Weighted clusters for the spin-1/2 XY model on the J₁–J₂ body-centred cubic lattice, J = (1, 0.2), Δ = 0

Spins 1/2 sit on the infinite J₁–J₂ body-centred cubic lattice. Its 3D cell has one site (A), and A(1,0,0) is A shifted by (1,0,0) cells. Each cell's seven bonds form two symmetry classes:
class 1, J₁ = 1: A–A(1,0,0), A–A(0,1,0), A–A(0,0,1), A–A(1,1,1) (first neighbours, making a connected net)
class 2, J₂ = 0.2: A–A(1,1,0), A–A(1,0,1), A–A(0,1,1) (second neighbours, making separate nets)
H = Σ J (SˣᵢSˣⱼ + SʸᵢSʸⱼ + Δ SᶻᵢSᶻⱼ) counts each bond once, with Δ = 0 and ħ = 1. Bound the ground-state energy per site, e.

Bounds are rounded outwards (lower ones down, upper ones up), and a tiny safety margin can shift even round values. Gaps and percentages come from the printed numbers.

Let t₁, t₂ be the means of ⟨SˣSˣ + SʸSʸ⟩ over each class and z₁, z₂ those of ⟨SᶻSᶻ⟩ over each class. Then e = 4t₁ + 0.6 t₂. One bond splits by its total Sᶻ, with levels −0.5, 0.5, 0 in class 1; −0.1, 0.1, 0 in class 2. Term by term, e ≥ −4 × 0.5 − 3 × 0.1 = −2.3000.

Any state bounds e from above. These repeat a unit along the given cell vectors, perhaps with commuting or disjoint gates on top, so that interval arithmetic can evaluate them on the infinite lattice.
optimized unit | repeated by | e ≤
two unentangled spins | (1,1,0) (1,0,1) (0,1,1) | −0.85 + 10⁻⁶
two spins with 14 commuting gates exp(−iθSᶻSᶻ), one a bond, in local axes | (1,1,0) (1,0,1) (0,1,1) | −0.8902
one 16-site cluster | (2,2,0) (2,0,2) (0,2,2) | −0.8700
one 16-site cluster joined by four 4-site gates | (2,2,0) (2,0,2) (0,2,2) | −0.8805

For Anderson's cluster bound, spread one cell's total couplings, 4 for t₁, 0.6 for t₂, 0 for z₁ and 0 for z₂, over the matching terms in a cluster, to make an operator W. Averaged over its symmetry copies, ⟨W⟩ = e in the ground state, so e ≥ λ for its lowest eigenvalue λ. The weights can be tuned, and other terms added with weights that cancel over equivalent places, since neither changes that average. These are six of 50 clusters tried with tuned weights, each the best trade-off of bound and simplicity in its size range, except V, picked as a weaker contrast:
I, A with four of its 14 neighbours: A, A(−1,0,0), A(0,1,0), A(0,0,1), A(−1,−1,−1)
II, a triangle with four of its 25 neighbours: A, A(1,0,0), A(0,0,−1), A(0,1,0), A(0,−1,0), A(1,1,1), A(−1,−1,−1)
III, A with eight of its 14 neighbours: A, A(1,0,0), A(−1,0,0), A(0,1,0), A(0,−1,0), A(0,0,1), A(0,0,−1), A(1,1,1), A(−1,−1,−1)
IV, A with eleven of its 14 neighbours: A, A(−1,0,0), A(1,0,0), A(0,−1,0), A(0,0,−1), A(1,1,1), A(0,1,0), A(0,0,1), A(−1,−1,−1), A(−1,−1,0), A(−1,0,−1), A(0,1,1)
V, a class-2 square with eight of its 34 neighbours: A, A(1,1,0), A(1,0,−1), A(0,−1,−1), A(0,1,0), A(0,−1,0), A(2,1,0), A(1,1,1), A(1,1,−1), A(1,−1,−1), A(−1,−1,−1), A(0,−1,−2)
VI, a class-1 bond with twelve of its 20 neighbours: A, A(1,0,0), A(0,−1,0), A(0,0,−1), A(1,1,0), A(1,0,1), A(0,−1,−1), A(1,1,1), A(0,1,0), A(0,0,1), A(1,−1,0), A(1,0,−1), A(−1,−1,−1), A(2,1,1)

The table has certified lower bounds on e, with the number of free weights in brackets. The gap is from a row's best bound to the best trial state's energy, relative to that energy's magnitude, 0.8902.
cluster | sites | bonds by class | equal weights | tuned weights | added pair terms | added four-site terms | gap | seconds
I | 5 | 4+3 | −1.0617 | −1.0501 (2) | none free | none free | 18% | 0.1
II | 7 | 6+7 | −0.9895 | −0.9880 (6) | −0.9880 (8) | −0.9880 (60) | 11% | 0.6
III | 9 | 8+12 | −0.9559 | none free | none free | none free | 7.4% | 0.4
IV | 12 | 20+15 | −0.9803 | −0.9458 (18) | −0.9423 (32) | not run | 5.9% | 2
V | 12 | 16+8 | −1.0298 | −1.0071 (2) | −1.0022 (4) | −1.0019 (7) | 13% | 2
VI | 14 | 25+18 | −0.9806 | −0.9388 (10) | −0.9383 (18) | not run | 5.4% | 8
On VI, tuned weights close 46% of the gap from −0.9806 and added pair terms 0.55%. The 9 sites of III beat the 12 of V by 0.046.

Number the sites of III from 1 to 9. Equal weights put 0.5 for t₁ on 1–2, 1–3, 1–4, 1–5, 1–6, 1–7, 1–8, 1–9; 0.05 for t₂ on 2–5, 2–7, 2–8, 3–4, 3–6, 3–9, 4–7, 4–8, 5–6, 5–9, 6–8, 7–9; 0 for z₁ on 1–2, 1–3, 1–4, 1–5, 1–6, 1–7, 1–8, 1–9; 0 for z₂ on 2–5, 2–7, 2–8, 3–4, 3–6, 3–9, 4–7, 4–8, 5–6, 5–9, 6–8, 7–9. For total Sᶻ = 1/2, 3/2, 5/2, 7/2, 9/2, W's lowest levels are −0.9558, −0.9185, −0.8344, −0.6706, 0.0000. Interval Cholesky factorization proves W ≥ −0.9559, so e ≥ −0.9559.

The best lower bound is the table's entry for VI with added pair terms, whose certificate isn't printed. So −0.9383 ≤ e ≤ −0.8902, which is 0.0402 to 0.0883 below the unentangled state's −0.85.
uncertified mean | optimum of cluster VI | best trial state | difference × coefficient in e
t₁ | −0.2723 | −0.2589 | 0.0536
t₂ | 0.2512 | 0.2423 | −0.0053
z₁ | −0.0311 | −0.0194 | 0.0000
z₂ | −0.0022 | 0.0011 | 0.0000
The last column adds up to 0.0483, which differs from cluster VI's gap of 0.0481 owing to rounding.

Retuning cluster IV, without added terms, at other values of Δ gives these bounds, beside its uncertified means:
Δ | e ≥ | t₁ | t₂ | z₁ | z₂
−0.6 | −0.8742 | −0.27 | 0.26 | −0.03 | −0.01
−0.4 | −0.8976 | −0.27 | 0.26 | −0.03 | −0.01
−0.2 | −0.9214 | −0.27 | 0.25 | −0.03 | −0.01
0.2 | −0.9705 | −0.27 | 0.25 | −0.03 | −0.004
0.4 | −0.9957 | −0.27 | 0.24 | −0.03 | −0.002
0.8 | −1.0498 | −0.27 | 0.23 | −0.04 | 0.01
Used as a trial state at another Δ, the original ground state has energy e + (4z₁ + 0.6 z₂)(Δ), which can't be below that row's bound. Since e ≤ −0.8902, Δ = 0.8 gives 4z₁ + 0.6 z₂ ≥ (−1.0498 + 0.8902)/0.8 ≥ −0.200 and Δ = −0.6 gives 4z₁ + 0.6 z₂ ≤ (−0.8742 + 0.8902)/(−0.6) ≤ −0.026.